A particle in a polyiamond of ten triangles

▲A ·· ▲B ▼C ··
▼D ▲E ▼F ▲G ▼H
▲I ▼J ·· ·· ··

These equilateral triangles of side 1 are joined along their common edges. Bound the lowest eigenvalue λ₁ of the continuum −∇² with hard walls. Where is the particle?

Bounds are rounded outwards (lower ones down, upper ones up), and the tabulated levels μ are rounded down. Gaps come from the printed bounds.

The area is 5√3/2, so Faber–Krahn gives λ₁ ≥ 4.195. Along the three lattice directions, chord lengths ℓ are at most (3, 3, 2) in E and F; (3, 2, 1) in B, D, G and J; (3, 1, 1) in C, H and I. Each chord costs at least π²/ℓ², |∇ψ|² is 2/3 of the three squared derivatives' sum, and no triangle, listed or not, has a smaller Σ1/ℓ² than the first, so λ₁ ≥ (2π²/3)(1/9 + 1/9 + 1/4) ≥ 3.107.

Crouzeix–Raviart functions are linear on each triangle and match only at edge midpoints. Their lowest level μ obeys μu = 16u − 4s, where s sums u over the other edges of an edge's two triangles. By Collatz–Wielandt, the largest s/u for any positive u on the 9 inner edges bounds μ from below:

edge | u | s | s/u ≤
AD | 5 | 14 | 2.800
BC | 5 | 14 | 2.800
BF | 14 | 5 + 20 + 14 = 39 | 2.786
DE | 14 | 5 + 20 + 14 = 39 | 2.786
EF | 20 | 14 + 14 + 14 + 14 = 56 | 2.800
EJ | 14 | 14 + 20 + 5 = 39 | 2.786
FG | 14 | 14 + 20 + 5 = 39 | 2.786
GH | 5 | 14 | 2.800
IJ | 5 | 14 | 2.800

So μ ≥ 16 − 4×14/5 = 24/5, from AD, BC, EF, GH and IJ. Liu's bound 1/λ₁ ≤ 1/μ + (0.1893h)² allows for what such functions miss on triangles of side h. With h = 1 it gives λ₁ ≥ 4.095. From above, take a continuous piecewise linear ψ with these values on the lattice with h = 1/2, where dots lie on the wall:

     ·       ·   ·   ·
   ·   ·   ·   5   ·
 ·   5   ·  14   ·   ·   ·
   ·  14  20  14   5   ·
     ·  14   ·   ·   ·
   ·   5   ·
 ·   ·   ·

With Σψ² = 1284 and Σψψ′ = 1792 over neighbouring pairs, λ₁ ≤ 32(3852 − 1792)/(3852 + 1792) ≤ 11.68. On finer meshes, the same two methods give:

h | edges | μ | lower | upper | gap/upper | time
1/2 | 48 | 6.88 | 6.48 | 11.68 | 45% | 9 ms
1/4 | 216 | 7.8341 | 7.699 | 9.397 | 18% | 20 ms
1/8 | 912 | 8.2188 | 8.181 | 8.790 | 6.9% | 30 ms
1/16 | 3744 | 8.371 | 8.361 | 8.593 | 2.7% | 0.2 s (also bounding λ₂ to λ₅)

Given λ₂ ≥ 13.5 from the last mesh, Lehmann–Goerisch with 1585 quartic functions narrows this to 8.4742 ≤ λ₁ ≤ 8.4756.

From the largest down, the probabilities in the best trial state, and in brackets those of the Crouzeix–Raviart eigenvector at h = 1 (both uncertified), are F 35.2% (30.8%), E 33.7% (30.8%), D 7.6% (8.6%), B 7.5% (8.6%), G 7.2% (8.6%), J 6.1% (8.6%), A 0.8% (1.0%), C 0.7% (1.0%), H 0.7% (1.0%) and I 0.5% (1.0%).